Sums of squares for the gap of a 5-state chain with a matrix-product ground state

On an infinite chain with the states |0⟩, |1⟩, |2⟩, |3⟩, |4⟩, Ω has amplitudes ⋯A(s₁)A(s₂)⋯, where
A(0) = [[0,0,1], [0,0,1], [1,1,0]]
A(1) = [[1,−1,0], [−1,1,0], [0,0,0]]
A(2) = [[0,1,0], [0,0,0], [0,0,−1]]
A(3) = [[0,0,1], [0,0,−1], [1,−1,0]]
A(4) = [[0,0,0], [0,1,0], [0,0,1]]
In H = Σhᵢ, each h = 2P₁ + P₂ + 3P₃ + P₄ acts on 2 adjacent sites. The P's project on the spans of these vectors:
P₁: |01⟩
P₂: |10⟩
P₃: |12⟩ + |14⟩; |22⟩ + |42⟩; |03⟩ + |21⟩ + |41⟩; |12⟩ − |14⟩ − |21⟩ − |30⟩ + |41⟩; |12⟩ − |22⟩ − |24⟩ + |42⟩ + |44⟩; |14⟩ − |24⟩ + |30⟩ − |33⟩ + |44⟩; |11⟩ + |12⟩ − |14⟩ + |21⟩ − |30⟩ − |41⟩; |00⟩ − |03⟩ − |22⟩ − 2|24⟩ + |42⟩ − 2|44⟩
P₄: |32⟩ + |34⟩; |02⟩ + |20⟩ − |23⟩ + |32⟩; |04⟩ + |32⟩ − |40⟩ + |43⟩; |20⟩ + |23⟩ + |40⟩ + |43⟩; |02⟩ + |04⟩ + |20⟩ + |23⟩ + |31⟩; |13⟩ + |20⟩ + |23⟩ + |31⟩ + |32⟩ − |34⟩
Bound the bulk gap Δ.

All bounds are rounded outwards (lower ones down, upper ones up). The percentage width comes from the printed bounds.

The entries of A(s₁)A(s₂) give the 2-site states that occur in Ω:
(1,1): |00⟩ + |03⟩ + 2|11⟩ − |21⟩ + |30⟩ + |33⟩
(1,2): |00⟩ − |03⟩ − 2|11⟩ + |12⟩ − |14⟩ + |21⟩ + |24⟩ + |30⟩ − |33⟩
(1,3): −|02⟩ + |04⟩ + 2|13⟩ + |20⟩ − |23⟩ − |32⟩ + |34⟩
(2,1): |00⟩ + |03⟩ − 2|11⟩ − |30⟩ − |33⟩ − |41⟩
(2,2): |00⟩ − |03⟩ + 2|11⟩ − |12⟩ + |14⟩ − |30⟩ + |33⟩ + |41⟩ + |44⟩
(2,3): −|02⟩ + |04⟩ − 2|13⟩ + |32⟩ − |34⟩ + |40⟩ − |43⟩
(3,1): −|20⟩ − |23⟩ + 2|31⟩ + |40⟩ + |43⟩
(3,2): |02⟩ + |04⟩ − |20⟩ + |23⟩ − 2|31⟩ + |32⟩ − |34⟩ + |40⟩ − |43⟩
(3,3): 2|00⟩ + |22⟩ − |24⟩ + 2|33⟩ − |42⟩ + |44⟩
They span 9 of 25 dimensions. Products of length 2 span all 3×3 matrices and 3 sites have exactly 9 zero-energy states. So on any longer stretch those differ only by their end indices, and Ω is the infinite chain's only one.

The transfer map E(X) = ΣA(s)XA(s)ᵀ is [[1,−1,−1,2,2], [−1,1,1,−1,0], [−1,1,1,−1,0], [1,−1,−1,2,2], [2,0,0,2,2]] on X₁₁,X₁₂,X₂₁,X₂₂,X₃₃ and [[0,−1,2,0], [0,1,0,2], [2,0,0,−1], [0,2,0,1]] on X₁₃,X₂₃,X₃₁,X₃₂. From (x + 2)(x + 1)²x²(x − 2)²(x − 3)(x − 6) = 0 its top eigenvalue is λ = 6, with left eigenvector L = [[5,−3,0], [−3,7,0], [0,0,6]] and right R = [[2,−1,0], [−1,2,0], [0,0,2]]. The next in modulus is 3, so the correlation length is 1.44.

One site has density matrix [[12,0,0,−2,0], [0,54,−12,0,15], [0,−12,11,0,−9], [−2,0,0,36,0], [0,15,−9,0,13]]/126. A single mode Σₓe^(ikx)(Oₓ − ⟨O⟩)Ω is orthogonal to Ω, so Δ is at most its energy f/S, where f and S are the Fourier sums over all x of ⟨O₀†HOₓ⟩ and of the connected Cₓ = ⟨O₀†Oₓ⟩. The 9 best distinct bounds from the |s⟩⟨t|, with k the best multiple of π/2 or π/3 for each O:
O | ⟨O⟩ | C₀, C₁, C₂ | f | k | S | Δ ≤
|0⟩⟨0| | 2/21 | 38/441, 3/98, 1/147 | 0.104 + 0.0130 cos k | 0 | 0.169 | 0.693
|0⟩⟨2| | 0 | 11/126, −5/756, 11/2268 | 0.157 − 0.00877 cos k | π | 0.113 | 1.47
|0⟩⟨4| | 0 | 13/126, 1/108, 4/567 | 0.186 + 0.00711 cos k | 0 | 0.142 | 1.36
|1⟩⟨1| | 3/7 | 12/49, 5/49, 3/98 | 0.401 + 0.114 cos k | 0 | 186/343 | 0.950
|1⟩⟨3| | 0 | 2/7, 0, 1/21 | 0.4707 − 0.1740 cos k | 0 | 22/49 | 0.661
|1⟩⟨4| | 5/42 | 157/1764, 5/882, 25/10584 | 0.204 − 0.00632 cos k | 0 | 331/3087 | 1.85
|3⟩⟨1| | 0 | 3/7, 0, 1/21 | 0.471 − (53/756) cos k | 0 | 29/49 | 0.678
|3⟩⟨2| | 0 | 11/126, 17/756, 4/567 | 0.167 + 0.0705 cos k | 0 | 0.162 | 1.47
|3⟩⟨4| | 0 | 13/126, 19/756, 41/2268 | 0.183 + 0.0610 cos k | 0 | 0.223 | 1.10
Optimizing a plane wave of one tensor B that replaces the A's on 1, 2, 3 sites (36, 180, 900 parameters, 8 s) gives Δ ≤ 0.137, 0.122, 0.120 at k = 0.

Lower bounds. Let εₘ be the least nonzero level of m consecutive terms with open ends. Terms more than 1 apart commute, so their products are ≥ 0, and ‖h‖ ≤ 3. Squaring the block and adding its translates, as Knabe did, then gives Δ ≥ (mεₘ − 3)/(m − 1), which no length below makes positive. More flexibly, a semidefinite program makes Σᵢⱼhᵢhⱼ/(m − |i − j|) − γΣhᵢ/m + Y⊗1 − 1⊗Y ≥ 0 on the block, where Y acts on the excited states of m − 1 terms, within each class of strings that they connect. Over all translates Y cancels and only distant products are missing, so H² ≥ γH and Δ ≥ γ.
m | largest matrix | εₘ ≥ | unknowns in Y | γ | seconds
2 | 62 | 0.0867 | 59 | fails (≈ −0.86) | 0.1
3 | 312 | 0.1096 | 3308 | 0.0804 | 18

What mattered at m = 3. Each version of that inequality is limited by a worst block state (uncertified), whose products at distance 0, 1, … add up to about the best γ, in units of its energy. With Y = 0 it has 7, 51, 42% of its energy on successive terms, whereas Y forces equal shares.
version | % of its energy in the leading parts of h | products by distance | γ
Y = 0 | P₃: 53, P₄: 42, P₁: 3, P₂: 2 | 2.093, −2.907, 0.125 | none
no products beyond distance 1 | P₃: 47, P₄: 47, P₂: 4, P₁: 2 | 1.972, −2.313 | none
full | P₄: 51, P₃: 46, P₂: 2, P₁: 1 | 1.9304, −1.9603, 0.1104 | 0.0804
The best trial state puts 1, 2, 49, 48% of its energy in P₁, P₂, P₃, P₄.

So 0.0804 ≤ Δ ≤ 0.120, a width of 33% of the upper bound. A ring of 6 sites has gap 0.117 (uncertified).